Effective mass along ∇x from the ground state's density, in an oblique lattice with plane group p1

In the infinite continuum, H = −∇² + (∇²√ρ)/√ρ has ground state √ρ, where

ρ = 1 + 0.35 C₁ + 0.25 C₂ + 0.35 C₃
C₁ = cos x
C₂ = sin y
C₃ = cos(x − y)

The coordinates are the phases of the reciprocal basis vectors, in which ∇² = ∂x² + 0.5∂x∂y + 1.25∂y². For small k along ∇x the lowest band is φ|k|². Bound φ = m/m*, which is also a mean-field condensate's superfluid fraction at this density.

Bounds are rounded outwards (lower ones down, upper ones up). Percentages come from the printed numbers.

For periodic u, the state √ρ exp(iκ(x + u)) has energy κ²J, where J = ⟨ρ|∇(x + u)|²⟩ is a mean over the cell. The best u is exact to order κ², so φ = min J. Subdividing the cell proves 0.17 ≤ ρ ≤ 1.83, so φ ≥ 0.17. By Cauchy–Schwarz, any conserved current also gives a lower bound. A uniform one gives φ ≥ 1/⟨1/ρ⟩ ≥ 0.78. At fixed x, ρ averages to 1 + 0.35 cos x, so the best u(x) gives the harmonic mean of that, φ ≤ 0.937.

Any u has a residual r = ∇·ρ∇(x + u), and correcting it would lower J by exactly ⟨r (−∇·ρ∇)⁻¹ r⟩. Replacing ρ there by its extremes puts the minimum between J − R/0.17 and J − R/1.83, where R = ⟨r (−∇²)⁻¹ r⟩. These twelve waves are needed, with −∇²f = tf:

wave | t | mean square
f₁ = sin x | 1 | 1/2
f₂ = cos y | 1.25 | 1/2
f₃ = sin(x − y) | 1.75 | 1/2
f₄ = cos x | 1 | 1/2
f₅ = sin y | 1.25 | 1/2
f₆ = cos(x − y) | 1.75 | 1/2
f₇ = cos(x + y) | 2.75 | 1/2
f₈ = sin 2x | 4 | 1/2
f₉ = sin(2x − y) | 4.25 | 1/2
f₁₀ = cos(x − 2y) | 5 | 1/2
f₁₁ = sin 2y | 5 | 1/2
f₁₂ = sin(2x − 2y) | 7 | 1/2

∇x·∇C₁ = −f₁, ∇x·∇C₂ = 0.25 f₂ and ∇x·∇C₃ = −0.75 f₃. So u = 0 has r = −0.35 f₁ + 0.0625 f₂ − 0.2625 f₃ and R = 0.35²×(1/2)/1 + 0.0625²×(1/2)/1.25 + 0.2625²×(1/2)/1.75 ≈ 0.08250, giving 0.514 ≤ φ ≤ 0.955, which gains nothing from below. Next vary u in f₁, f₂ and f₃.

−∇·(C₁∇f₁) = f₈
−∇·(C₂∇f₁) = (3/8) f₆ − (5/8) f₇
−∇·(C₃∇f₁) = (1/8) f₅ + (7/8) f₉
−∇·(C₁∇f₂) = (1/2) f₆ + (3/4) f₇
−∇·(C₂∇f₂) = (5/4) f₁₁
−∇·(C₃∇f₂) = (1/8) f₄ + (9/8) f₁₀
−∇·(C₁∇f₃) = −(1/2) f₅ + (5/4) f₉
−∇·(C₂∇f₃) = −(3/8) f₄ + (11/8) f₁₀
−∇·(C₃∇f₃) = (7/4) f₁₂

With coefficients c₁, c₂ and c₃, J = 1 + 0.35 c₁ − 0.0625 c₂ + 0.2625 c₃ + 0.5 c₁² + 0.625 c₂² + 0.875 c₃². Near its minimum, u = −0.35 f₁ + 0.05 f₂ − 0.15 f₃ has J ≈ 0.9175 and
r = −0.01625 f₄ − 0.0109375 f₅ + 0.0240625 f₆ − 0.0678125 f₇ + 0.1225 f₈ + 0.1728125 f₉ + 0.031875 f₁₀ − 0.015625 f₁₁ + 0.091875 f₁₂.
Then R ≈ 0.00730 (its largest parts being 48% from f₉, 26% from f₈ and 11% from f₇), so 0.874 ≤ φ ≤ 0.914. The best u has the symmetry of ∇x·∇ρ, and all such waves up to a cutoff give:

symmetrized waves in u | J ≤ | φ ≥ | φ ≤ | width/(1 − φ) | time
6 with t ≤ 1.75 | 0.918 | 0.875 | 0.914 | 42% | 0.7 ms
16 with t ≤ 5 | 0.9100 | 0.9007 | 0.9092 | 9.2% | 0.6 ms
38 with t ≤ 12.25 | 0.90790 | 0.90680 | 0.90780 | 1.1% | 0.7 ms
86 with t ≤ 29.75 | 0.907600 | 0.907544 | 0.907595 | 0.055% | 1 ms
192 with t ≤ 65.75 | 0.9075837 | 0.9075821 | 0.9075836 | 0.0016% | 7 ms

So 1.1018268 ≤ m*/m ≤ 1.1018287. Second order in ρ − 1 gives 1 − 0.08250, which is provably too high, by about 11% of 1 − φ. Along ∇y, φ lies in [0.9298, 0.9299], so that direction is lighter.

Changing the modulation gives:

ρ | second order | certified φ
1 + 0.175 C₁ + 0.125 C₂ + 0.175 C₃ | 0.9794 | [0.9788, 0.9789]
1 + 0.25 C₂ + 0.35 C₃ | 0.9788 | [0.9777, 0.9778]
1 + 0.35 C₁ + 0.35 C₃ | 0.9191 | [0.9115, 0.9116]
1 + 0.35 C₁ + 0.25 C₂ | 0.9372 | [0.9338, 0.9339]